A Delsarte–Yudin test of an eigenspace embedding of the point graph of a generalized quadrangle of order (3, 9) with all antipodes as a ground state of 1/(r² + 1) on S²⁰

N = 224 classical particles lie on the unit sphere in ℝ²¹, and r is the chord between two. The energy E sums 1/(r² + 1) over all 24976 pairs, and E₀ is its minimum. The candidate is the vertices of the point graph of a generalized quadrangle of order (3, 9), which is distance-regular with intersection array {30, 27; 1, 10}, projected on the eigenspace −10 of its adjacency matrix and normalized, together with their negatives.

Bounds are rounded outwards (lower ones down, upper ones up). Unlike other decimals, differences from a bound (also as percentages) use its printed value, and shares of the slack are rounded so that they add up.

A vertex has 30, 81 others at graph distances 1, 2. The eigenvalue equation for the inner products t_i at distance i reads 30t₁ = −10, 1 + 2t₁ + 27t₂ = −10t₁, so they are −1/3, 1/9. Their squares sum to 16/3 over all vertices, which confirms the dimension 112/(16/3) = 21. The negatives repeat each count with the opposite sign.

With t = x·y = 1 − r²/2, a pair has f(t) = 1/(3 − 2t). The zonal polynomials of S²⁰ are P₁ = t, P₂ = (21t² − 1)/20, P₃ = (23t³ − 3t)/20, P₄ = (575t⁴ − 138t² + 3)/440, … Decimals are calculated from unrounded values, and then rounded.
t | partners n | f | P₂ | P₃ | P₄
−1 | 1 | 1/5 | 1 | −1 | 1
−1/3 | 30 | 3/11 | 1/15 | 1/135 | −53/4455
−1/9 | 81 | 9/29 | −1/27 | 11/729 | 227/72171
1/9 | 81 | 9/25 | −1/27 | −11/729 | 227/72171
1/3 | 30 | 3/7 | 1/15 | −1/135 | −53/4455
So E/N = ½ Σ n f = 4216847/111650. The candidate's structure factors S_k = 1 + Σ n P_k are S₁ = 0, S₂ = 0, S₃ = 0, S₄ = 1600/891, so it's a 3-design. Any configuration's S_k are sums of squares, and for h = Σ c_k P_k,
2E/N = 224c₀ − h(1) + Σ n (f − h) + Σ_(k≥1) c_k S_k.
A bound needs h ≤ f and c₁, c₂, … ≥ 0.

In an ideal 3-design, the 223 partners would have Σt = −1, Σt² = 29/3, Σt³ = −1. Gauss quadrature puts them at the roots of 303t² + 30t − 13, that is at −0.2625, 0.1635, with weights 87.93, 135.07. Let h touch f nearby. The divided differences of f at −1/4, −1/4, 1/5, 1/5 are
order 0: 2/7, 2/7, 5/13, 5/13
order 1: 8/49, 20/91, 50/169
order 2: 80/637, 200/1183
order 3: 800/8281
Newton's products expand as
t + 1/4 = 1/4 + P₁
(t + 1/4)² = 37/336 + (1/2) P₁ + (20/21) P₂
(t + 1/4)²(t − 1/5) = 1/560 + (171/1840) P₁ + (2/7) P₂ + (20/23) P₃
So h = 59219/173901 + (44766/190463) P₁ + (25600/173901) P₂ + (16000/190463) P₃. The slack f − h = (800/8281)(t + 1/4)²(t − 1/5)²/(3/2 − t) is nonnegative on [−1, 1). Hence E₀/N ≥ (224c₀ − h(1))/2 = (224 × 59219/173901 − 6681/8281)/2, and
37.7362 ≤ E₀/N ≤ 37.7685.

These bounds differ by 0.0323, which is 14% of the 0.235 saved over random positions. Of the slack, 48.7% comes from t = −1, 4.8% from t = −1/3, 14.1% from t = −1/9, 9.0% from t = 1/9 and 23.4% from t = 1/3.

Lower degrees give 37.05 (degree 1, contacts at −0.004) and 37.49 (degree 2, contacts at −1, 0.039).